Second-order bounds on the spin population of C3 in the 2,2′-bipyridine radical anion

The 2,2′-bipyridine radical anion, C₁₀H₈N₂⁻, has the SMILES c1ccc(-c2ccccn2)nc1 when neutral, whose order numbers its heavy atoms. It is held planar, with these (y, z) in Å and their images under (y, z) → (−y, −z): C1 (0.07, 3.51), C2 (−1.18, 2.85), C3 (−1.22, 1.47), C4 (0, 0.72), C9 (−1.21, −2.70), N10 (−1.22, −1.38). Hydrogens lie on the outer bisectors, with C–H = 1.09 Å. Ĥ is the Coulomb Hamiltonian of 9 of its 13 valence π electrons (74 electrons in all are frozen) in 8 orbitals: π₃² π₄² π₅² π₆² π₇¹ of Hartree–Fock (ROHF) in 6-31G, and the lowest 3 of the 5 virtual π combinations closest to the STO-3G space. Its rounded integrals define a finite-basis problem, not the continuum one. Energies are in Eh, with totals counted from E(ROHF) = −491.992 Eh. The spin-averaged Fock levels are π₃ −0.228 (19% each on C1 and C8), π₄ −0.221 (17% each on C2 and C7), π₅ −0.209 (16% each on C3 and C6), π₆ −0.134 (18% each on C1 and C8), π₇ 0.134 (18% each on C4 and C5), π₈ 0.381 (17% each on C2 and C7), π₉ 0.392 (16% each on C12 and C9) and π₁₀ 0.425 (17% each on C4 and C5). Percentages are uncertified weights of orbitals on atoms and, below, of vectors in excitations i → a of the ROHF determinant (only the largest are listed).

ψ is the lowest of 1176 ²Au states (in C₂h), and A is the spin population of C3, n↑ − n↓ on that atom for the largest S_z, averaged over its C₂h images. Operators are projected on these states. Atomic orbitals are the valence STO-3G functions, projected on all valence π orbitals, inactive ones included, and Löwdin-orthogonalized. Enclose ⟨A⟩ in ψ with a width quadratic in the error of the trial states φ: configuration interaction truncated by excitation rank. A sharp floor under the second level may be used. Bounds are rounded outwards. Widths are taken from the printed bounds; other table entries, intermediate steps and diagnostics use unrounded values.

As exceptions, shares of the width and ratios quoted in the text come from the printed numbers. The bound s on the sine of φ's angle to ψ is rounded up.

The one-electron matrix of n↑ has the rounded eigenvalues 0 (×6), 0.358, 0.359. Filling the unrounded ones from either end with 5 up spins and 4 down spins gives A₋ = −0.72 ≤ A ≤ A₊ = 0.72. The second ²Au level (83% π₇ → π₉), rounded down, is β = 0.096. A verified Cholesky factorization of Ĥ − β plus a rank-one term proves that only ψ lies below it (this step needs the whole matrix, and is not timed below). Let E and a be the means in φ, r = (Ĥ − E)φ, σ = ‖r‖ and f = (A − a)φ. By Temple and Eckart, the sine of φ's angle to ψ is at most s = σ/√(σ² + (β − E)²).

For x ⊥ φ, subtracting [Ĥ, |x⟩⟨φ| − |φ⟩⟨x|] from A leaves ⟨A⟩ unchanged since ψ is an eigenstate (the hypervirial theorem). In φ, the mean becomes a′ = a − 2⟨r, x⟩ and the spread ρ = ‖f − Kx‖, where K is Ĥ − E projected off φ. Splitting ψ along and across φ then puts ⟨A⟩ between a′ ∓ 2sρ + s²(A∓ − a′ ∓ 2σ‖x‖), and solving Kx ≈ f removes the term linear in s.

CISDTQ5 has E = −0.0533 and σ = 0.006668, so s = 0.006668/√(0.006668² + 0.1493²) ≈ 0.0447. It has a = 0.08042, ‖f‖ = 0.2504 and ⟨r, f⟩ = −1.18×10⁻⁶. On f, K has mean 0.26423 and root mean square 0.28238, so the best multiple is x = (0.26423/0.28238²) f = 3.31 f, with ρ = 0.2504×√(1 − (0.26423/0.28238)²) ≈ 0.0883. With x minimizing ρ among m vectors f, Kf, …:
m | ms | ρ | ‖x‖ | a′ | 2sρ | lower | upper
0 | – | 0.250 | 0 | 0.08042 | 0.0223 | 0.056 | 0.105
1 | 6 | 0.0883 | 0.830 | 0.08042 | 0.00788 | 0.070 | 0.090
2 | 15 | 0.0550 | 0.975 | 0.08042 | 0.00490 | 0.073 | 0.087
4 | 26 | 0.0235 | 1.12 | 0.08042 | 0.00209 | 0.0767 | 0.0839
8 | 39 | 0.00246 | 1.17 | 0.08042 | 0.000220 | 0.0785 | 0.0820
16 | 58 | 2.43×10⁻⁵ | 1.17 | 0.08042 | 2.17×10⁻⁶ | 0.0787 | 0.0818

At m = 16 the bounds are 0.08042 − 2.17×10⁻⁶ − 0.00199×(0.800 + 0.016) and 0.08042 + 2.17×10⁻⁶ + 0.00199×(0.640 + 0.016). The two terms in ρ are then 0.14% of the width, against 91% at m = 0. The last x is 40% π₇ → π₉, 17% π₅ → π₉ and 13% π₆ → π₈, and its largest contributions to a′ − a are 2.2×10⁻⁶ (π₄² π₅² π₆² → π₈² π₉² π₁₀²), 2.1×10⁻⁶ (π₃ π₄ π₅² π₆² → π₇ π₈ π₉² π₁₀²) and 1.7×10⁻⁶ (π₃ π₄² π₅ π₆² → π₇ π₈² π₉ π₁₀²).

Diagonalization gives 0.0804198, from which these errors are counted. Each row uses the first m within 15% of its best width, and the last column divides its width by 0.0267, the distance from ROHF's 0.0537 to the uncertified true 0.0804 (A₋ or A₊ marks a bound no better than that):
φ | dimension | σ | s | error of a | of the last a′ | width at m = 0 | m used | lower | upper | relative width
ROHF | 1 | 0.202 | 0.904 | −0.027 | 0.0022 | 1.4 | 0 | A₋ | A₊ | 54
CIS | 16 | 0.198 | 0.894 | −0.0050 | 0.00050 | 1.4 | 0 | A₋ | A₊ | 54
CISD | 140 | 0.0600 | 0.379 | −0.0039 | −0.00013 | 0.59 | 8 | −0.06 | 0.20 | 9.7
CISDT | 492 | 0.0531 | 0.339 | −0.00027 | 2.1×10⁻⁶ | 0.52 | 8 | −0.03 | 0.18 | 7.9
CISDTQ | 919 | 0.00907 | 0.0607 | −0.00010 | −1.1×10⁻⁶ | 0.067 | 8 | 0.0770 | 0.0832 | 0.23
CISDTQ5 | 1132 | 0.00667 | 0.0447 | −3.1×10⁻⁶ | 1.1×10⁻⁷ | 0.049 | 16 | 0.0787 | 0.0818 | 0.12
CISDTQ56 | 1174 | 0.000312 | 0.00209 | −4.0×10⁻⁷ | <10⁻⁸ | 0.0022 | 16 | 0.0804162 | 0.0804228 | 0.00025

For ROHF and CIS the commutator gains less than 15%. From CIS to CISDTQ56, s falls 430-fold, the plain width 640-fold and the corrected one 220000-fold. The ROHF value, 0.05365542, is first excluded by CISDTQ, and CISDTQ56 proves that correlation in this space raises ⟨A⟩ by 0.0267607 to 0.0267674. ⟨A⟩ is positive, as CISDTQ is the first to prove. Of the uncertified shift, 0.0267, changes of spin occupation (chiefly π₃ +0.004, π₄ +0.008, π₅ +0.008, π₇ −0.031 and π₁₀ +0.005) supply 0.0013. The other 0.0254 is off-diagonal, A_pq times the spin density matrix, with its largest terms from π₅–π₉ (2×0.152×0.0397 ≈ 0.012), π₄–π₈ (2×0.108×0.0442 ≈ 0.0095) and π₆–π₁₀ (2×0.0470×0.0548 ≈ 0.0052).